A sum of squares for eight Majorana fermions with eight couplings

The γᵢ are Hermitian, with γᵢγⱼ + γⱼγᵢ = 2δᵢⱼ, and act on 16 states, of both fermion parities. A string is a Hermitian product such as iγ₁γ₂, and squares to 1. Enclose the lowest eigenvalue E₀ of
  (a) H = −iγ₂γ₃ − iγ₃γ₆ − γ₁γ₂γ₄γ₆ + γ₁γ₂γ₅γ₆ + γ₁γ₃γ₇γ₈ − γ₁γ₅γ₆γ₈ − γ₂γ₄γ₅γ₆ + γ₃γ₄γ₅γ₇
  (b) H = 2iγ₂γ₃ − iγ₃γ₆ + 2γ₁γ₂γ₄γ₆ + γ₁γ₂γ₅γ₆ + 2γ₁γ₃γ₇γ₈ − γ₁γ₅γ₆γ₈ − 2γ₂γ₄γ₅γ₆ + 2γ₃γ₄γ₅γ₇

Bounds are rounded outwards (lower ones down, upper ones up). Unless stated otherwise, percentages come from the rounded numbers as printed.

(a) Giving each term its own lowest eigenvalue, E₀ ≥ −8. The aim is to write the energy as a constant plus squares A†A, whose means cannot be negative. Take
  A₁ = 9 − 10γ₁γ₅γ₆γ₈ + 3γ₂γ₈ + 3iγ₁γ₃γ₅γ₈ + 2γ₂γ₃γ₆γ₇ + 2γ₁γ₄γ₅γ₈ + 3γ₁γ₃γ₄γ₆γ₇γ₈
    A₁†A₁ = 216 − 180γ₁γ₅γ₆γ₈ + 36γ₂γ₃γ₆γ₇ + 36γ₁γ₄γ₅γ₈ + 60γ₁γ₂γ₅γ₆ − 60iγ₃γ₆ + 60γ₃γ₄γ₅γ₇ − 12γ₃γ₆γ₇γ₈ − 12γ₁γ₂γ₄γ₅ + 12iγ₁γ₂γ₅γ₆γ₇γ₈ − 12iγ₃γ₄ + 8γ₁γ₂γ₃γ₄γ₅γ₆γ₇γ₈ − 12γ₁γ₂γ₄γ₈ + 12γ₃γ₅γ₆γ₇
  A₂ = 2 + 10γ₃γ₄γ₅γ₇ + 3iγ₂γ₄γ₅γ₇ − 2iγ₄γ₅γ₆γ₇ − 3γ₂γ₃γ₆γ₇ − γ₃γ₅γ₆γ₇ + γ₁γ₂γ₄γ₈ − 3γ₁γ₄γ₅γ₈ + 2γ₁γ₂γ₃γ₄γ₆γ₇ + 3γ₁γ₂γ₃γ₅γ₆γ₇
    A₂†A₂ = 150 + 40γ₃γ₄γ₅γ₇ − 12γ₂γ₃γ₆γ₇ − 4γ₃γ₅γ₆γ₇ + 4γ₁γ₂γ₄γ₈ − 12γ₁γ₄γ₅γ₈ − 60iγ₂γ₃ − 40iγ₃γ₆ − 60γ₂γ₄γ₅γ₆ + 60γ₁γ₃γ₇γ₈ + 40γ₁γ₂γ₅γ₆ − 60γ₁γ₂γ₄γ₆ + 4iγ₃γ₄ − 4iγ₁γ₂γ₅γ₆γ₇γ₈ + 20γ₁γ₂γ₃γ₄γ₅γ₆γ₇γ₈ + 4γ₁γ₂γ₄γ₅ + 4γ₃γ₆γ₇γ₈
Let W = A₁†A₁ + 3A₂†A₂, and compare it with the energy term by term:
operator | coefficient in W | in 180H
iγ₂γ₃ | 3·(−60) = −180 | −180
iγ₃γ₆ | −60 + 3·(−40) = −180 | −180
γ₁γ₂γ₄γ₆ | 3·(−60) = −180 | −180
γ₁γ₂γ₅γ₆ | 60 + 3·40 = 180 | 180
γ₁γ₃γ₇γ₈ | 3·60 = 180 | 180
γ₁γ₅γ₆γ₈ | −180 | −180
γ₂γ₄γ₅γ₆ | 3·(−60) = −180 | −180
γ₃γ₄γ₅γ₇ | 60 + 3·40 = 180 | 180
γ₂γ₃γ₆γ₇ | 36 + 3·(−12) = 0 | 0
γ₁γ₄γ₅γ₈ | 36 + 3·(−12) = 0 | 0
γ₃γ₆γ₇γ₈ | −12 + 3·4 = 0 | 0
γ₁γ₂γ₄γ₅ | −12 + 3·4 = 0 | 0
iγ₁γ₂γ₅γ₆γ₇γ₈ | 12 + 3·(−4) = 0 | 0
iγ₃γ₄ | −12 + 3·4 = 0 | 0
γ₁γ₂γ₃γ₄γ₅γ₆γ₇γ₈ | 8 + 3·20 = 68 | 0
γ₁γ₂γ₄γ₈ | −12 + 3·4 = 0 | 0
γ₃γ₅γ₆γ₇ | 12 + 3·(−4) = 0 | 0
1 | 216 + 3·150 = 666 | 0
So 180H = W − 666 − 68γ₁γ₂γ₃γ₄γ₅γ₆γ₇γ₈. As ⟨W⟩ ≥ 0 and no string's mean exceeds 1 in size, E₀ ≥ (−666 − 68)/180 = −367/90 ≥ −4.0778.

For an upper bound, start from the uniform mixture with γ₂γ₄γ₅γ₆ = γ₁γ₅γ₆γ₈ = 1, γ₁γ₃γ₇γ₈ = −1. With c = cos θ and s = sin θ, U = exp(iθG/2) has U†PU = cP + i·sPG if P anticommutes with G. Apply U in turn for
  G = iγ₁γ₃γ₄γ₆γ₇γ₈, c₁ = 21/29, s₁ = 20/29
  G = iγ₁γ₅, c₂ = 12/13, s₂ = −5/13
  G = γ₁γ₂γ₇γ₈, c₃ = 12/13, s₃ = −5/13
  G = iγ₁γ₄, c₄ = 24/25, s₄ = −7/25
Only products of the fixed strings have nonzero means in the starting state, so ⟨iγ₂γ₃⟩ = −c₂s₃ = 60/169, ⟨iγ₃γ₆⟩ = 0, ⟨γ₁γ₂γ₄γ₆⟩ = −s₂ = 5/13, ⟨γ₁γ₂γ₅γ₆⟩ = c₂c₃s₄ = −1008/4225, ⟨γ₁γ₃γ₇γ₈⟩ = −c₂c₃c₄ = −3456/4225, ⟨γ₁γ₅γ₆γ₈⟩ = c₁c₄ = 504/725, ⟨γ₂γ₄γ₅γ₆⟩ = c₂c₃c₄ = 3456/4225, ⟨γ₃γ₄γ₅γ₇⟩ = −s₁c₂c₃c₄ = −13824/24505. This gives ⟨H⟩ = −60/169 − 5/13 − 1008/4225 − 3456/4225 − 504/725 − 3456/4225 − 13824/24505 ≤ −3.8735.

Hence −4.0778 ≤ E₀ ≤ −3.8735, a gap of 5.3% of the trial energy's depth below the spectrum's mean (at 0). Numerically (uncertified) E₀ ≈ −4.0404, so the upper bound has 82% of the slack. Of the unrounded lower bound's slack in the ground state, in shares rounded to add up, the squares in turn hold 18%, 82%, and the leftover terms 0%.

(b) Term by term, E₀ ≥ −13. Take
  A₁ = 3γ₃γ₄γ₅γ₇ + 2γ₃γ₅γ₆γ₇ − 2γ₁γ₂γ₄γ₈ − 5γ₁γ₃γ₄γ₆γ₇γ₈
    A₁†A₁ = 42 − 30γ₁γ₅γ₆γ₈ + 8γ₁γ₂γ₃γ₄γ₅γ₆γ₇γ₈ + 20γ₁γ₄γ₅γ₈ + 20γ₂γ₃γ₆γ₇
  A₂ = 2 + 6γ₃γ₄γ₅γ₇ − 2iγ₂γ₄γ₅γ₇ − iγ₄γ₅γ₆γ₇ − 2γ₂γ₃γ₆γ₇ − 2γ₁γ₄γ₅γ₈ + γ₁γ₂γ₃γ₄γ₆γ₇ − 2γ₁γ₂γ₃γ₅γ₆γ₇
    A₂†A₂ = 58 + 24γ₃γ₄γ₅γ₇ − 8γ₂γ₃γ₆γ₇ − 8γ₁γ₄γ₅γ₈ + 24iγ₂γ₃ − 12iγ₃γ₆ − 24γ₂γ₄γ₅γ₆ + 24γ₁γ₃γ₇γ₈ + 12γ₁γ₂γ₅γ₆ + 24γ₁γ₂γ₄γ₆ + 8γ₁γ₂γ₃γ₄γ₅γ₆γ₇γ₈
Let W = 2A₁†A₁ + 5A₂†A₂:
operator | in W | in 60H
iγ₂γ₃ | 5·24 = 120 | 120
iγ₃γ₆ | 5·(−12) = −60 | −60
γ₁γ₂γ₄γ₆ | 5·24 = 120 | 120
γ₁γ₂γ₅γ₆ | 5·12 = 60 | 60
γ₁γ₃γ₇γ₈ | 5·24 = 120 | 120
γ₁γ₅γ₆γ₈ | 2·(−30) = −60 | −60
γ₂γ₄γ₅γ₆ | 5·(−24) = −120 | −120
γ₃γ₄γ₅γ₇ | 5·24 = 120 | 120
γ₁γ₂γ₃γ₄γ₅γ₆γ₇γ₈ | 2·8 + 5·8 = 56 | 0
γ₁γ₄γ₅γ₈ | 2·20 + 5·(−8) = 0 | 0
γ₂γ₃γ₆γ₇ | 2·20 + 5·(−8) = 0 | 0
1 | 2·42 + 5·58 = 374 | 0
So 60H = W − 374 − 56γ₁γ₂γ₃γ₄γ₅γ₆γ₇γ₈. Thus E₀ ≥ (−374 − 56)/60 = −43/6 ≥ −7.1667.

For an upper bound, start from the uniform mixture with γ₂γ₄γ₅γ₆ = 1, γ₃γ₄γ₅γ₇ = γ₁γ₃γ₇γ₈ = −1. Apply U in turn for
  G = iγ₁γ₅, c₁ = 24/25, s₁ = 7/25
  G = γ₃γ₄γ₅γ₆, c₂ = 24/25, s₂ = 7/25
  G = iγ₁γ₃γ₄γ₆γ₇γ₈, c₃ = 24/25, s₃ = −7/25
Then ⟨iγ₂γ₃⟩ = −c₁s₂c₃ = −4032/15625, ⟨iγ₃γ₆⟩ = ⟨γ₁γ₂γ₅γ₆⟩ = 0, ⟨γ₁γ₂γ₄γ₆⟩ = −s₁c₃ = −168/625, ⟨γ₁γ₃γ₇γ₈⟩ = −c₁c₂ = −576/625, ⟨γ₁γ₅γ₆γ₈⟩ = −c₁c₂s₃ = 4032/15625, ⟨γ₂γ₄γ₅γ₆⟩ = c₁c₂ = 576/625, ⟨γ₃γ₄γ₅γ₇⟩ = −c₁c₂c₃ = −13824/15625. This gives ⟨H⟩ = 2·(−4032/15625) + 2·(−168/625) + 2·(−576/625) − 4032/15625 − 2·(576/625) + 2·(−13824/15625) ≤ −6.7676.

Hence −7.1667 ≤ E₀ ≤ −6.7676, a gap of 5.9% of the trial energy's depth below the spectrum's mean (at 0). Numerically E₀ ≈ −7.0542, so the upper bound has 72% of the slack. The squares hold 22%, 78%, and the leftover terms 0%.